Weighted cluster bounds for the attractive Hubbard model on the pyrochlore lattice at n = 1

Spin-½ electrons move on an infinite three-dimensional lattice with sites A, B, C and D in each cell. Each cell's bonds, with the far end's cell offset in brackets, are A–B, A–C, A–D, B–C, B–D, C–D, B–A(1,0,0), C–A(0,1,0), D–A(0,0,1), B–D(1,0,−1), B–C(1,−1,0), C–D(0,1,−1). Each site has six bonds.

  H = −Σ_bonds t T_ij + Σ_sites U d_i,

with T_ij = Σ_σ (c†_iσ c_jσ + h.c.), n_i = n_i↑ + n_i↓ and d_i = n_i↑ n_i↓. Here t = 1 and U = −1. There is n = 1 electron per site, and e is the ground-state energy per site. How well do clusters of 2 to 9 sites, and stars, bound e from below?

Bounds are rounded outwards (lower ones down, upper ones up), and levels are rounded down unless marked “about”; a tiny safety margin can shift even round values. Unless stated otherwise, gaps and percentages come from the printed numbers.

Single bonds. Sharing each site's terms equally among its bonds writes H as a sum of two-site operators h.
  12 per cell: h = −T_12 − (1/6)(d_1 + d_2). Its covalent and even ionic singlets form [[0, −2], [−2, −1/6]]. With N = 0 to 4 electrons the lowest levels are 0, −1, −1/12 − (1/12)√577 ≥ −2.0851, −7/6 and −1/3.
A bond holds N = 2 on average, and that level lies on the levels' lower convex hull, so e ≥ 3 × [−2.0851] = −6.2553.

Stars. Give each site its own terms, with μ = −0.5, and half of each of its bonds. Its neighbours then enter through a single orbital 2, with hopping ½√(Σt²).
  Σt² = 6 × 1², so h = −√1.5 T_12 − d_1 + 0.5 n_1, with lowest levels 0, −1, 0.25 − 0.25√97 ≥ −2.2123, −1 and 0 for N = 0 to 4.
So e ≥ [4 × (−2.2123) − 0.5 × 4]/4 = −2.7123.

Upper bounds come from trial states. Uncorrelated sites, filled at random so as to minimize just the on-site terms, have energy −0.5. A BCS state (on-site pair amplitudes up to 0.05) gives e ≤ −2.2482. Separate rods holding 17/24 of the bonds, in matrix-product states of bond dimension 50, give e ≤ −1.8035. A gap is the distance from a lower bound to −2.2482, relative to the energy −0.5 + 2.2482 = 1.7482 gained over the uncorrelated sites.

Anderson's clusters. Averaging a ground state over the lattice's symmetries keeps its energy and gives equivalent terms equal means. All sites are equivalent. So if a cluster operator h has the same total coefficient, for each type of term, as one cell of H − μ Σ n_i, then 4e − 4μ = ⟨h⟩, which is at least the lowest level λ of h over all sectors of particle number and Sᶻ. Each bound has its own best μ, and a cluster's means refer to a mixture of the lowest states of h with the right density. The table gives the lower bound on e when each total is shared equally, and when the shares are optimized. Sites are named by position, so B100 is site B of cell (1,0,0).
row | sites | shape | bonds | largest sector | equal weights | optimized | gap | seconds
(a) | A000 B000 C000 | triangle | 3 | 9 | −3.3375 | −3.3375 | 62% | 0.1
(b) | A000 B000 C000 D000 | complete graph | 6 | 36 | −2.3790 | −2.3790 | 7.5% | <0.1
(c) | A000 B000 C000 D000 A001 | four triangles, one dangling site | 7 | 100 | −2.9054 | −2.3671 | 6.8% | 0.2
(d) | A001 B001 C001 D001 D010 A011 | five triangles | 9 | 400 | −2.7388 | −2.3583 | 6.3% | 0.5
(e) | A011 B011 C011 D011 C101 D110 A111 | eight triangles | 12 | 1225 | −2.4238 | −2.3175 | 4.0% | 1
(f) | A011 B011 C011 D011 A012 C101 D110 A111 | eight triangles, one dangling site | 13 | 4900 | −2.6954 | −2.3175 | 4.0% | 10
(g) | A011 B011 C011 D011 D020 A021 C101 D110 A111 | nine triangles | 15 | 15876 | −2.6235 | −2.3175 | 4.0% | 93
With equal weights (c), (d), (e), (f) and (g) each lose to some smaller cluster. Optimized, (c) with 5 sites beats every equal-weight row.

Number the sites as listed, from 1. Row (c) has bonds 12 13 14 23 24 34 45. Its optimized weights, at μ = 1.34, round to
  h = −5.52(T_12 + T_13 + T_23)/3 − 6.33(T_14 + T_24 + T_34)/3 − 0.15 T_45 − 0.67(d_1 + d_2 + d_3)/3 − 3.38 d_4 + 0.05 d_5 − 5.09(n_1 + n_2 + n_3)/3 − 0.26 n_4 − 0.01 n_5.
With 0, 1, 2, … electrons the lowest levels are about 0.00, −7.28, −14.806, −14.834, −14.834, −14.821, −14.824, −14.804, −14.812, −14.78, −14.72. The proved minimum gives e ≥ [−14.8343 + 1.34 × 4]/4 ≥ −2.3686. A separate certificate, not shown, has less rounded coefficients, and its own minimum over all particle numbers gives −2.3671.

Row (d) has bonds 12 13 14 23 24 34 35 36 56. Its optimized weights, at μ = 1.33, round to
  h = −5.46(T_12 + T_14 + T_24)/3 − 6.28(T_13 + T_23 + T_34)/3 − 0.26(T_35 + T_36)/2 − 0.57(d_1 + d_2 + d_4)/3 − 3.43 d_3 − 5.1(n_1 + n_2 + n_4)/3 − 0.22 n_3.
The levels are about 0.00, −7.22, −14.68, −14.71, −14.757, −14.757, −14.757, −14.751, −14.751, −14.743, −14.743, −14.67, −14.64. The proved minimum gives e ≥ [−14.7571 + 1.33 × 4]/4 ≥ −2.3593. A separate certificate with less rounded coefficients gives −2.3583.

Row (e) has bonds 12 13 14 23 24 25 26 27 34 56 57 67. In its certificate, at μ = 1.32, h is the sum over rows of the coefficient times the average of the operators.
operators | equal share | mean at equal shares (uncertified) | optimized coefficient, rounded
T_ij, total −12:
  T_12, T_23, T_24, T_25, T_26, T_27 | 1/2 | 0.75 | −6.65
  T_13, T_14, T_34, T_56, T_57, T_67 | 1/2 | 0.63 | −5.35
d_i, total −4:
  d_1, d_3, d_4, d_5, d_6, d_7 | 6/7 | 0.40 | 0
  d_2 | 1/7 | 0.10 | −4
n_i, total −5.28:
  n_1, n_3, n_4, n_5, n_6, n_7 | 6/7 | 1.07 | −5.35
  n_2 | 1/7 | 0.61 | 0.07
The levels are about 0.00, −4.34, −9.20, −11.87, −14.548, −14.548, −14.560, −14.560, −14.560, −14.560, −14.560, −14.560, −14.560, −14.560, −14.560. The proved minimum gives e ≥ [−14.5601 + 1.32 × 4]/4 ≥ −2.3201. A separate certificate with less rounded coefficients gives −2.3175. Equal weights let ⟨n_1⟩ exceed ⟨n_2⟩ by 0.46, and the optimum brings both to about 1.00.

Reweighting (e) gains 0.1063, or 61% of its gap at equal weights. By the unrounded bounds of separate runs, reweighting only d_i gives 73% of that gain, only n_i gives 59% and only T_ij gives 14%. Reweighting all but d_i gives 60%, all but n_i gives 85% and all but T_ij gives 78%.

The gap 0.0693 of (e) splits among the terms of H by the difference of their uncertified means:
term | coefficient per site | mean in the bound | in the best trial state | part of the gap
T_ij | −3 | 0.661 | 0.665 | −0.012
d_i | −1 | 0.333 | 0.252 | 0.081

Result: −2.3175 ≤ e ≤ −2.2482, a gap of 4.0%. The lower bound comes from the separate certificate for row (e).